Local energies of the spin-(½, 1) Ising–Heisenberg bond-alternating chain with single-ion anisotropy

Each cell n ∈ ℤ has spins aₙ and bₙ of lengths ½ and 1 (ħ = 1), and

H = Σₙ [aₙ·bₙ + 0.5 bᶻₙaᶻₙ₊₁ + (bᶻₙ)²].

Bound the ground-state energy per cell, e, by Barta's inequality with Jastrow functions.

Bounds are rounded outwards (lower ones down, upper ones and ⟨H⟩ up). Gaps come from the printed bounds.

Turning every aₙ by π about z leaves no positive off-diagonal element. The ground state is then nonnegative, so for any ψ > 0, e is an average of the local energy Hψ/ψ per cell over configurations, and at least its minimum. For spins of length s and z component m, put ψ = φ Π √binomial(2s, s + m). A step from m to m ± 1 then contributes s ∓ m in place of a square root. A pattern lists the sites in the order a₁, b₁, a₂, … and repeats. In patterns, +, 0 and − are m = 1, 0 and −1.

For φ = 1 the local energy is 1.75 on ↑+, −0.5 on ↑0, −0.75 on ↑−, 0.625 on ↑+↑0 and −0.625 on ↑0↑−, and a search of all patterns finds nothing lower than −0.75.

For φ = Πₙ u^((bᶻₙ)²), lowering aᶻₙ and raising bᶻₙ multiplies φ by u^(2bᶻₙ + 1) (with the values before the move).

pattern | local energy | at u = 6/5
↑+ | 1.75 | 1.7500
↑0 | −0.5u | −0.6000
↑− | 0.25 − u⁻¹ | −0.5833
↑+↑0 | 0.875 − 0.25u | 0.5750
↑0↑− | 0.125 − 0.5u⁻¹ − 0.25u | −0.5917

Each piece of the local energy depends on at most two consecutive spins, so a configuration is a path through overlapping words, and the lowest is a cycle. The table shows a few, including the lowest from a search of them all, the pattern ↑0, so e ≥ −0.6.

For φ = Πₙ u^(2 aᶻₙaᶻₙ₊₁) v^((bᶻₙ)²) w^(2 bᶻₙaᶻₙ₊₁), lowering aᶻₙ and raising bᶻₙ multiplies φ by u^(−2aᶻₙ₋₁ − 2aᶻₙ₊₁) v^(2bᶻₙ + 1) w^(−2bᶻₙ₋₁ + 2aᶻₙ₊₁).

pattern | local energy | at u = 23/24, v = 25/24, w = 8/9
↑+ | 1.75 | 1.7500
↑0 | −0.5u⁻²vw | −0.5041
↑− | 0.25 − u⁻²v⁻¹w³ | −0.4841
↑+↑0 | 0.875 − 0.25u⁻²vw⁻¹ | 0.5560
↑0↑− | 0.125 − 0.5u⁻²v⁻¹w − 0.25u⁻²vw³ | −0.53872
↑0↓0 | −0.5u²vw⁻¹ | −0.5381
↑−↓+ | 0.75 − u²v⁻¹w⁻³ | −0.5053
↑0↓0↑− | 1/12 − (1/3)v⁻¹w − (1/6)(vw + u²vw⁻¹) | −0.5348

With words of five spins, the search finds no cycle below the pattern ↑0↑−, so e ≥ −0.5388.

A matrix-product state of bond dimension 16 gives e ≤ −0.532325. Each row below optimizes one factor for every product of z components of its type and of even degree. Distances count places in the order above. The factors printed above were simplified, so a row of the same type can do better. A gap is the distance to −0.532325 as a fraction of that bound's depth below the infinite-temperature energy of 2/3.

products | factors | e ≥ | gap | some lowest patterns | ⟨H⟩ in ψ | time
one site | 1 | −0.594 | 5.1% | ↑0, ↓+ | 0.092 | 0.01 s
pairs, distance ≤ 1 | 3 | −0.556 | 2.0% | ↑0↓0, ↑−↓+, ↑0↓+↓0↑− | −0.015 | 0.01 s
pairs, distance ≤ 2 | 5 | −0.5360 | 0.31% | ↑0↑−, ↑0↓0, ↑−↓+ | −0.016 | 0.01 s
pairs, distance ≤ 3 | 7 | −0.53330 | 0.081% | ↑0↑−, ↑0↓0, ↑−↓+ | −0.010 | 0.04 s
pairs, distance ≤ 4 | 9 | −0.53330 | 0.081% | ↑0↑−, ↑0↓0, ↑−↓+ | −0.010 | 0.1 s
degree ≤ 4, distance ≤ 2 | 9 | −0.5360 | 0.31% | ↑0↑−, ↑0↓0, ↑−↓+ | −0.021 | 0.02 s
degree ≤ 4, distance ≤ 3 | 19 | −0.53245 | 0.010% | ↑0↑−, ↑0↓0, ↓+↓0 | −0.014 | 0.08 s

So local energies and that state give −0.53245 ≤ e ≤ −0.532325. The lower bound comes from the optimized factors of the row “degree ≤ 4, distance ≤ 3”, by a separate certificate that is not printed. For comparison, locally translation-invariant density matrices on seven spins give e ≥ −0.532347 (0.5 s), a gap of 0.000022, which is 5.7 times narrower than the 0.000125 of local energies. Altogether, with those density matrices, −0.532347 ≤ e ≤ −0.532325.